Eleven impenetrable particles of unequal masses

Point particles of masses 1, 1, 1, 2, 4, 4, 4, 1, 2, 4 and 1 keep that order in a hard box of length 1. H = −Σ(1/mᵢ)∂ᵢ², and ψ vanishes at every contact, so this is a billiard in an 11-simplex. Bound its ground energy E, in units of π².

Bounds are rounded outwards (lower ones down, upper ones up). Percentages come from the printed bounds.

Equal masses m are free fermions with E = 506/m, and adding mass lowers E, so 253/2 ≤ E ≤ 506.

Let s₀, …, s₁₁ be the gaps. Their product φ is positive, and its local energy Hφ/φ, whose minimum is a lower bound (Barta), is 2/(s₀s₁) + 2/(s₁s₂) + 2/(s₂s₃) + 1/(s₃s₄) + 1/(2s₄s₅) + 1/(2s₅s₆) + 1/(2s₆s₇) + 2/(s₇s₈) + 1/(s₈s₉) + 1/(2s₉s₁₀) + 2/(s₁₀s₁₁). Apply AM–GM with the weights (7, 5, 6, 4, 3, 4, 3, 7, 4, 2, 8)/53. The resulting monomial is least at s = (7, 12, 11, 10, 7, 7, 7, 10, 11, 6, 10, 8)/106, so π²E ≥ 8×53³/(5⁵·6¹²·7⁴²·8²⁶·10³⁰·11²²·12¹⁸·16⁴)^(1/53), or E ≥ 186.6.

Dropping the kinetic energy of every (k + 1)-th particle turns it into a wall that may stand anywhere. A block between walls costs e/length², and by Hölder the blocks together cost at least (Σ∛e)³. Unequal blocks are triangles and tetrahedra, certified by finite elements. Their e and all cube roots are rounded down.

k | frozen particles | blocks' masses and e | cost
1 | 1, 3, 5, 7, 9, 11 | (1) 1; (2) 1/2; (4) 1/4; (1) 1; (4) 1/4 | (1 + 0.793 + 0.629 + 1 + 0.629)³ ≥ 66.47
1 | 2, 4, 6, 8, 10 | (1) 1; (1) 1; (4) 1/4; (4) 1/4; (2) 1/2; (1) 1 | (1 + 1 + 0.629 + 0.629 + 0.793 + 1)³ ≥ 128.8
2 | 1, 4, 7, 10 | (1, 1) 5; (4, 4) 5/4; (1, 2) 3.643; (1) 1 | (1.709 + 1.077 + 1.538 + 1)³ ≥ 150.9
2 | 2, 5, 8, 11 | (1) 1; (1, 2) 3.643; (4, 4) 5/4; (2, 4) 1.821 | (1 + 1.538 + 1.077 + 1.221)³ ≥ 113.0
2 | 3, 6, 9 | (1, 1) 5; (2, 4) 1.821; (4, 1) 2.812; (4, 1) 2.812 | (1.709 + 1.221 + 1.411 + 1.411)³ ≥ 190.3
3 | 1, 5, 9 | (1, 1, 2) 11.25; (4, 4, 1) 6.327; (4, 1) 2.812 | (2.240 + 1.849 + 1.411)³ ≥ 166.3
3 | 2, 6, 10 | (1) 1; (1, 2, 4) 7.518; (4, 1, 2) 7.369; (1) 1 | (1 + 1.958 + 1.945 + 1)³ ≥ 205.6
3 | 3, 7, 11 | (1, 1) 5; (2, 4, 4) 4.581; (1, 2, 4) 7.518 | (1.709 + 1.660 + 1.958)³ ≥ 151.1
3 | 4, 8 | (1, 1, 1) 14; (4, 4, 4) 7/2; (2, 4, 1) 7.895 | (2.410 + 1.518 + 1.991)³ ≥ 207.3

Each particle moves in k of its k + 1 rows, so E ≥ 66.47 + 128.8 ≥ 195.2, E ≥ (150.9 + 113.0 + 190.3)/2 ≥ 227.1 and E ≥ (166.3 + 205.6 + 151.1 + 207.3)/3 ≥ 243.4. From above, try Πsᵃ, with a power a for each gap.

gap | adjacent Σ1/m | a | Σ(1/m)/(2a − 1) | mean s
s₀ | 1 | 3/2 | 1/2 | 4/48 = 0.083
s₁ | 1 + 1 = 2 | 7/4 | 4/5 | 4.5/48 = 0.094
s₂ | 1 + 1 = 2 | 7/4 | 4/5 | 4.5/48 = 0.094
s₃ | 1 + 1/2 = 3/2 | 7/4 | 3/5 | 4.5/48 = 0.094
s₄ | 1/2 + 1/4 = 3/4 | 5/4 | 1/2 | 3.5/48 = 0.073
s₅ | 1/4 + 1/4 = 1/2 | 5/4 | 1/3 | 3.5/48 = 0.073
s₆ | 1/4 + 1/4 = 1/2 | 5/4 | 1/3 | 3.5/48 = 0.073
s₇ | 1/4 + 1 = 5/4 | 3/2 | 5/8 | 4/48 = 0.083
s₈ | 1 + 1/2 = 3/2 | 7/4 | 3/5 | 4.5/48 = 0.094
s₉ | 1/2 + 1/4 = 3/4 | 5/4 | 1/2 | 3.5/48 = 0.073
s₁₀ | 1/4 + 1 = 5/4 | 3/2 | 5/8 | 4/48 = 0.083
s₁₁ | 1 | 3/2 | 1/2 | 4/48 = 0.083

With Σ(2a + 1) = 48 and the fourth column's sum, Dirichlet's integral gives π²E ≤ 47×46×(403/60)/4. A polynomial factor improves on it:

degree | terms | E ≤ | excess over 243.4 | time
0 | 1 | 367.9 | 51% | 9 ms
1 | 12 | 362.3 | 49% | 10 ms
2 | 78 | 335.5 | 38% | 20 ms
3 | 364 | 327.6 | 35% | 0.3 s

So 243.4 ≤ E ≤ 327.6, where the lower bound is that of k = 3. The last trial state has the mean gaps (0.081, 0.102, 0.102, 0.094, 0.074, 0.065, 0.065, 0.086, 0.093, 0.073, 0.085, 0.080).